Casimir bounds for Mn₆Cu₄ as a 10-site fragment of the body-centred cubic lattice

Sites 1, 2, 3, 4, 7, 8 are Mn²⁺ (s = 5/2); sites 5, 6, 9, 10 are Cu²⁺ (s = 1/2). H = Σ J Sᵢ·Sⱼ over 12 bonds (model values, cm⁻¹):
J = 20 on 1–5, 2–5, 3–6, 8–10
J = 10 on 4–9, 5–8, 7–10
J = 4 on 4–7
J = 1 on 1–4, 2–4, 3–7, 4–8
Bound E₀, the lowest of its 746,496 energies, by splitting H into solvable pieces.

Bounds are rounded outwards (lower ones down, upper ones up). Gaps, the slack and its shares come from the printed numbers.

If H is a sum of pieces, E₀ is at least the sum of their lowest eigenvalues. S(A) sums the spins on the sites A, so S(A)² = Σ s(s+1) + 2Σ Sᵢ·Sⱼ. Two such spins of sizes a and b, coupled to c (written a ⊗ b → c), have S(A)·S(B) = [c(c+1) − a(a+1) − b(b+1)]/2. Images are under (1 2).

Minimizing each bond, E₀ ≥ −4×(5/2)×(5/2 + 1) − 4×20×(1/2)×(5/2 + 1) − 4×(5/2)×(5/2 + 1) − 3×10×(1/2)×(5/2 + 1) = −262.5. That would need S₄·S(1,2,7,8,9) = −4×8.75 − 1.75 = −36.75, below its minimum −28.75.

A star is a site with some of its neighbours. A linear program shares the couplings among stars:
  S₄·S(1,7,9) ≥ −(5/2)×(11/2 + 1) = −16.25; likewise S₄·S(2,7,9)
  S₄·S(7,8,9) ≥ −(5/2)×(11/2 + 1) = −16.25
  10 S₅·S(1,2,8) ≥ −10×(1/2)×(15/2 + 1) = −42.5
  10 S₅·S(1,2) ≥ −10×(1/2)×(5 + 1) = −30
  S₇·S(3,4) ≥ −(5/2)×(5 + 1) = −15
  10 S₁₀·S(7,8) ≥ −10×(1/2)×(5 + 1) = −30
  20 S₃·S₆ ≥ −20×(1/2)×(5/2 + 1) = −35
  7 S₄·S₉ ≥ −7×(1/2)×(5/2 + 1) = −12.25
  10 S₈·S₁₀ ≥ −10×(1/2)×(5/2 + 1) = −17.5
Pairs in several pieces get their full J: 2×10 = 20 on 1–5, 8–10; 4×1 = 4 on 4–7; 7 + 3×1 = 10 on 4–9 (and pairs equivalent by symmetry). So E₀ ≥ −2×16.25 − 16.25 − 42.5 − 30 − 15 − 30 − 35 − 12.25 − 17.5 = −231. Bicliques such as S(4,5)·S(1,2,8) gain nothing.

Any state's mean energy bounds E₀ from above. A collinear state with 3, 4, 5, 10 down satisfies every bond and gives −5×25 − 3×12.5 − 4×6.25 = −187.5. In a coupled state Sᵢ acts as gᵢS(A) (projection theorem), with g = 1 at first. Joining A to B adds the energy K times the product S(A)·S(B), where K = Σ J gᵢgⱼ over the bonds between them:
  Align S(1,2) to 5: g = 1/2.
  Align S(7,8) to 5: g = 1/2.
  S₃ with S₆, 5/2 ⊗ 1/2 → 2: product (6 − 8.75 − 0.75)/2 = −1.75, K = 20, energy −35; g scales by (8.75 − 1.75)/6 = 7/6 and −1/6.
  S(7,8) with S₁₀, 5 ⊗ 1/2 → 9/2: product (24.75 − 30 − 0.75)/2 = −3, K = 10×(1/2) + 20×(1/2) = 15, energy −45; g scales by (30 − 3)/24.75 = 12/11 and −1/11.
  S₄ with S₉, 5/2 ⊗ 1/2 → 2: product (6 − 8.75 − 0.75)/2 = −1.75, K = 10, energy −17.5; g scales by (8.75 − 1.75)/6 = 7/6 and −1/6.
  S(3,6) with S(4,9), 2 ⊗ 2 → 4: product (20 − 6 − 6)/2 = 4, K = 0, energy 0; g scales by 1/2 and 1/2.
  S(1,2) with S₅, 5 ⊗ 1/2 → 9/2: product (24.75 − 30 − 0.75)/2 = −3, K = 2×20×(1/2) = 20, energy −60; g scales by (30 − 3)/24.75 = 12/11 and −1/11.
  S(1,2,5) with S(7,8,10), 9/2 ⊗ 9/2 → 9: product (90 − 24.75 − 24.75)/2 = 20.25, K = 10×(−1/11)×(6/11) = −60/121, energy −1215/121; g scales by 1/2 and 1/2.
  S(1,2,5,7,8,10) with S(3,4,6,9), 9 ⊗ 4 → 5: product (30 − 90 − 20)/2 = −40, K = 4×1×(3/11)×(7/12) + 4×(3/11)×(7/12) = 14/11, energy −560/11.
So E₀ ≤ −35 − 45 − 17.5 − 60 − 1215/121 − 560/11 < −218.45, with S = 5.

method | certified E₀ | relative gap to −223.188
12 bonds | ≥ −262.50 | 18%
+ 42 stars | ≥ −231.00 | 3.5%
+ 5 bicliques | ≥ −231.00 | 3.5%
+ mixtures of S(A)², S(B)², S(A)·S(B) (1 s) | ≥ −231.00 | 3.5%
SDP, ⟨O†O⟩ ≥ 0 for O linear in the spins (37 moments, <0.1 s) | ≥ −351.80 | 58%
SDP, O quadratic (634 moments, 0.5 s) | ≥ −223.272 | 0.038%
collinear | ≤ −187.50 | 16%
coupled | ≤ −218.45 | 2.1%
matrix-product state (78 multiplets kept, S = 5, 1 s) | ≤ −223.188 | 0

Uncertified ⟨Sᵢ·Sⱼ⟩, averaged over images, in the matrix-product state (coupled state in brackets): −6.13 (−6.36) on 1–4, −1.47 (−1.50) on 1–5, −1.75 (−1.75) on 3–6, −6.69 (−6.36) on 3–7, −7.32 (−6.36) on 4–7, −6.24 (−6.36) on 4–8, −1.69 (−1.75) on 4–9, −1.24 (−1.00) on 5–8, −1.28 (−1.50) on 7–10, −1.64 (−1.50) on 8–10. The last split's slack, −223.188 + 231 = 7.812, divides among its pieces by how far their means in that state (from unrounded correlations) exceed their minima:
piece | mean | minimum | share with images
S₄·S(1,7,9) | −15.13 | −16.25 | 29%
10 S₈·S₁₀ | −16.43 | −17.5 | 14%
S₄·S(7,8,9) | −15.24 | −16.25 | 13%
S₇·S(3,4) | −14.01 | −15 | 13%
10 S₁₀·S(7,8) | −29.21 | −30 | 10%
10 S₅·S(1,2,8) | −41.81 | −42.5 | 9%
10 S₅·S(1,2) | −29.43 | −30 | 7%
7 S₄·S₉ | −11.81 | −12.25 | 6%
20 S₃·S₆ | −34.990 | −35 | <0.5%
Rounding makes the shares total 101%.